Temple's inequality by Wick ordering in two dimensions

(a) A particle in two dimensions has H = −∇² + V with V = x⁴/5 + y⁴/4 + x² + xy/4 + y² (ħ²/2m = 1). E₀ is its lowest energy. Enclose E₀ from the mean and variance of H in a Gaussian.
(b) As in (a), with V = x⁴/5 + y⁴/4 + x² + 2xy + y².

Bounds are rounded outwards (lower ones down, upper ones up), and energy variances are rounded up. Gaps and percentages come from the rounded numbers as printed.

(a) The ground state is unchanged by every reversal of coordinates that keeps V; let E₁ be the next such level. With V₀ = 25x²/16 + 25y²/16,
  V − V₀ = (1/5)(x² − y²/2 − 45/32)² + (1/5)(y² − 135/64)² + (1/5)(xy + 5/8)² − 5585/4096
V₀'s first such excited state is the one that grows as x² times its Gaussian, at 5/4 + 5/4 + 5/2 + 5/2 = 15/2, so E₁ ≥ 15/2 − 5585/4096 > 61/10 = ρ. If E₁ ≥ ρ, then (H − E₀)(H − ρ) ≥ 0, so a state of mean energy η < ρ and variance σ² gives Temple's bounds η − σ²/(ρ − η) ≤ E₀ ≤ η.

If a Gaussian φ² gives x the variance α, the Wick powers :x²: = x² − α, :x³: = x³ − 3αx and :x⁴: = x⁴ − 6αx² + 3α² are orthogonal, with ⟨(:xⁿ:)²⟩ = n!αⁿ. Mixed powers are their products. In them, the constant term of Hφ/φ is η and the rest gives σ².

Take φ = e^(−3x²/4 − 3y²/4), with variances (1/3, 1/3). Then
  Hφ/φ = x⁴/5 + y⁴/4 − 5x²/4 + xy/4 − 5y²/4 + 3
    = (1/5):x⁴: + (1/4):y⁴: − (17/20):x²: + (1/4):xy: − (3/4):y²: + 139/60
  σ² = (1/5)²(8/27) + (1/4)²(8/27) + (17/20)²(2/9) + (1/4)²(1/9) + (3/4)²(2/9) ≤ 0.323
with 50% of that from :x²:. So η = 139/60 and E₀ ≥ 139/60 − 0.323/(61/10 − 139/60) > 2.2312.

Take φ = e^(−5x²/8 − 5y²/8), with variances (2/5, 2/5). Then
  Hφ/φ = x⁴/5 + y⁴/4 − 9x²/16 + xy/4 − 9y²/16 + 5/2
    = (1/5):x⁴: + (1/4):y⁴: − (33/400):x²: + (1/4):xy: + (3/80):y²: + 1133/500
  σ² = (1/5)²(384/625) + (1/4)²(384/625) + (33/400)²(8/25) + (1/4)²(4/25) + (3/80)²(8/25) ≤ 0.0757
with 51% of that from :y⁴:. So η = 1133/500 and E₀ ≥ 1133/500 − 0.0757/(61/10 − 1133/500) > 2.2462.

So 2.2462 ≤ E₀ ≤ 2.2660, a gap of 0.88% of the zero-point energy. Numerically (uncertified) E₀ ≈ 2.25810. On the same scale the lower bounds 2.2312 and 2.2462 miss it by 1.2% and 0.53%, and the upper bounds 2.3167 and 2.2660 by 2.6% and 0.35%.

(b) With V₀ = x² + y²,
  V − V₀ = (1/5)(x² − 5/2)² + (1/4)(y² − 2)² + (x + y)² − 9/4
V₀'s first such excited state is the one that grows as x² times its Gaussian, at 1 + 1 + 2 + 2 = 6, so E₁ ≥ 6 − 9/4 = 15/4 = ρ.

Take φ = e^(−x²/2 − y²/2), with variances (1/2, 1/2). Then
  Hφ/φ = x⁴/5 + y⁴/4 + 2xy + 2
    = (1/5):x⁴: + (1/4):y⁴: + (3/5):x²: + 2:xy: + (3/4):y²: + 187/80
  σ² = (1/5)²(3/2) + (1/4)²(3/2) + (3/5)²(1/2) + 2²(1/4) + (3/4)²(1/2) ≤ 1.62
with 62% of that from :xy:. So η = 187/80 and E₀ ≥ 187/80 − 1.62/(15/4 − 187/80) = 10763/9040 > 1.19.

Take φ = e^(−5x²/8 − 5y²/8), with variances (2/5, 2/5). Then
  Hφ/φ = x⁴/5 + y⁴/4 − 9x²/16 + 2xy − 9y²/16 + 5/2
    = (1/5):x⁴: + (1/4):y⁴: − (33/400):x²: + 2:xy: + (3/80):y²: + 1133/500
  σ² = (1/5)²(384/625) + (1/4)²(384/625) + (33/400)²(8/25) + 2²(4/25) + (3/80)²(8/25) ≤ 0.706
with 91% of that from :xy:. So η = 1133/500 and E₀ ≥ 1133/500 − 0.706/(15/4 − 1133/500) > 1.79.

So 1.79 ≤ E₀ ≤ 2.27, a gap of 23% of the zero-point energy. Numerically (uncertified) E₀ ≈ 2.109. On the same scale the lower bounds 1.19 and 1.79 miss it by 44% and 15%, and the upper bounds 2.34 and 2.27 by 11% and 7.6%.